Two electrons in a prolate quantum dot

Two electrons in a trap with frequencies 3, 3 and 1 have the relative Hamiltonian H = p² + ¼[9(x² + y²) + z²] + λ/r on ℝ³, in oscillator units, with λ = 6. E₁ ≤ E₂ ≤ … are its triplet levels that are odd in z, with angular momentum 0 about that axis.

Bounds, including ρ, are rounded outwards (lower ones down, upper ones up). Gaps come from the printed numbers.

At λ = 0, the levels (i + ½) + 3(j + 1), with i odd and j = 0, 2, …, begin with 4.5 at (1, 0), 6.5 at (3, 0), 8.5 at (5, 0), 10.5 at (1, 2), 10.5 at (7, 0) and 12.5 at (3, 2). The tangent 6/r ≥ 9/2.54 − 3r²/2.54³ takes 0.7323 off each squared trap frequency, leaving modes 0.5174 and 2.8754. So E₁ ≥ 7.194 from 3.5433 + 1.5 × 0.5174 + 1 × 2.8754 and E₂ ≥ 8.229 from 3.5433 + 3.5 × 0.5174 + 1 × 2.8754.

Trial functions are rᵏ Y(l, m = 0) exp(−0.425r²), with θ the angle from the z axis and |l| ≤ k ≤ D. H sends rᵏ to [l(l + 1) − k(k + 1)]rᵏ⁻² + λrᵏ⁻¹ + (1.7k + 2.55)rᵏ + (1.5275 − 2 cos²θ)rᵏ⁺², and between l = 1, 3 and 5, cos²θ has diagonal 3/5, 23/45, 59/117 and couplings √(12/175) and √(400/6237).

Levels rise with λ, and if Eₙ₊₁ ≥ ρ, a state with mean η < ρ and variance σ² proves Eₙ ≥ η − σ²/(ρ − η). So start from E₆ ≥ 12.5, and raise λ while the Ritz value of E₅ (D = 28) stays under that.
λ | Ritz values just below η | η − σ²/(ρ − η) | from here on
4 | 6.71, 8.43, 10.23, 12.06 | 12.4699 − (2.1×10⁻⁶)/(12.5 − 12.4699) | E₅ ≥ 12.469
4.9 | 7.13, 8.84, 10.60 | 12.3981 − (3.4×10⁻⁵)/(12.469 − 12.3981) | E₄ ≥ 12.397

At λ = 6, take ρ = 12.397. On the lowest three Ritz vectors, each negative eigenvalue μ of H − ρ against (H − ρ)² gives one of Lehmann's lower bounds ρ + 1/μ, from E₃ down. E₁'s gap is relative to its Coulomb shift 3.12.
D | functions | E₃ | E₂ | E₁ | σ² for E₁ | gap | time
4 | 6 | [8.64, 14.24] | [6.12, 10.86] | ≤ 8.079 | 2.4 | – | 7 ms
6 | 12 | [9.29, 12.51] | [7.49, 9.89] | ≤ 7.740 | 0.97 | – | 9 ms
8 | 20 | [9.63, 11.68] | [7.69, 9.51] | [6.22, 7.65] | 0.30 | 46% | 10 ms
12 | 42 | [10.46, 11.13] | [9.231, 9.323] | [7.6180, 7.6215] | 0.014 | 0.11% | 20 ms
16 | 72 | [10.987, 11.053] | [9.3080, 9.3110] | [7.620706, 7.620776] | 0.00032 | 0.0022% | 40 ms
24 | 156 | [11.048100, 11.048186] | [9.3106344, 9.3106360] | [7.620763698, 7.620763715] | 7.4×10⁻⁸ | 5.4×10⁻⁷% | 0.10 s
For E₁ alone, ρ = 8.229 would have served too. E₁'s trial state has weights 0.5972, 0.3107, 0.0763, 0.0135, 0.0020, 0.0003 in l = 1, 3, 5, 7, 9, 11, and under 0.0001 in each other l.